A Delsarte–Yudin test of the axes through a cyclic code of length 31 and dimension 6 over GF(2) as a ground state of exp(−r²) on ℝP³⁰

N = 32 undirected axes in ℝ³¹ act as classical particles. Two at an angle θ have the distance r = sin θ. The energy E sums exp(−r²) over all 496 pairs, and E₀ is its minimum. The candidate is the axes through the sequences of length 31 over GF(2) that obey the linear recurrence with characteristic polynomial z⁶ + z⁵ + z⁴ + 1, with each symbol replaced by ±1 and the whole vector normalized.

Bounds are rounded outwards (lower ones down, upper ones up).

Words that differ in w places have the inner product 1 − (2/31)w. The code is linear, and listing it gives each word's partners as 31 at w = 15, 31 at w = 16, 1 at w = 31. Opposite points share an axis, so the counts at ± each inner product are added and halved.

With t = cos²θ, a pair has f(t) = exp(t − 1). The zonal polynomials of ℝP³⁰ are P₁ = (31t − 1)/30, P₂ = (385t² − 66t + 1)/320, P₃ = (3367t³ − 1295t² + 105t − 1)/2176, … Decimals are calculated from unrounded values, and then rounded.
t | partners n | f | P₁ | P₂ | P₃
1/961 | 31 | 0.368262449 | −1/31 | 2689/923521 | −0.00040999
So E/N = ½ Σ n f = 5.708068. The candidate's structure factors S_k = 1 + Σ n P_k are S₁ = 0, S₂ = 32480/29791, S₃ = 0.98729, so it's a 1-design. Any configuration's S_k are sums of squares, and for h = Σ c_k P_k,
2E/N = 32c₀ − h(1) + Σ n (f − h) + Σ_(k≥1) c_k S_k.
A bound needs h ≤ f and c₁, c₂, … ≥ 0.

Equality needs h to touch f at the candidate's value of t, tangentially. That takes degree 1, which the design's strength covers. At t = 1/961, f = 0.368262449 and f′ = 0.368262449, so the tangent is h = 0.379758676 + 0.356383016 P₁. The slack f − h = (t − 1/961)² f⁽²⁾(ξ)/2 is nonnegative, like every derivative of f.

Hence E₀/N ≥ (32c₀ − h(1))/2 ≈ (32 × 0.379758676 − 0.73614169)/2. Both slack sums vanish exactly on the candidate, so it is a ground state, and 5.708067 ≤ E₀/N ≤ 5.708068. Newton's products have no negative coefficient on P₁, P₂, …, so the proof works for every f with nonnegative derivatives: the candidate is universally optimal in Cohn and Kumar's sense.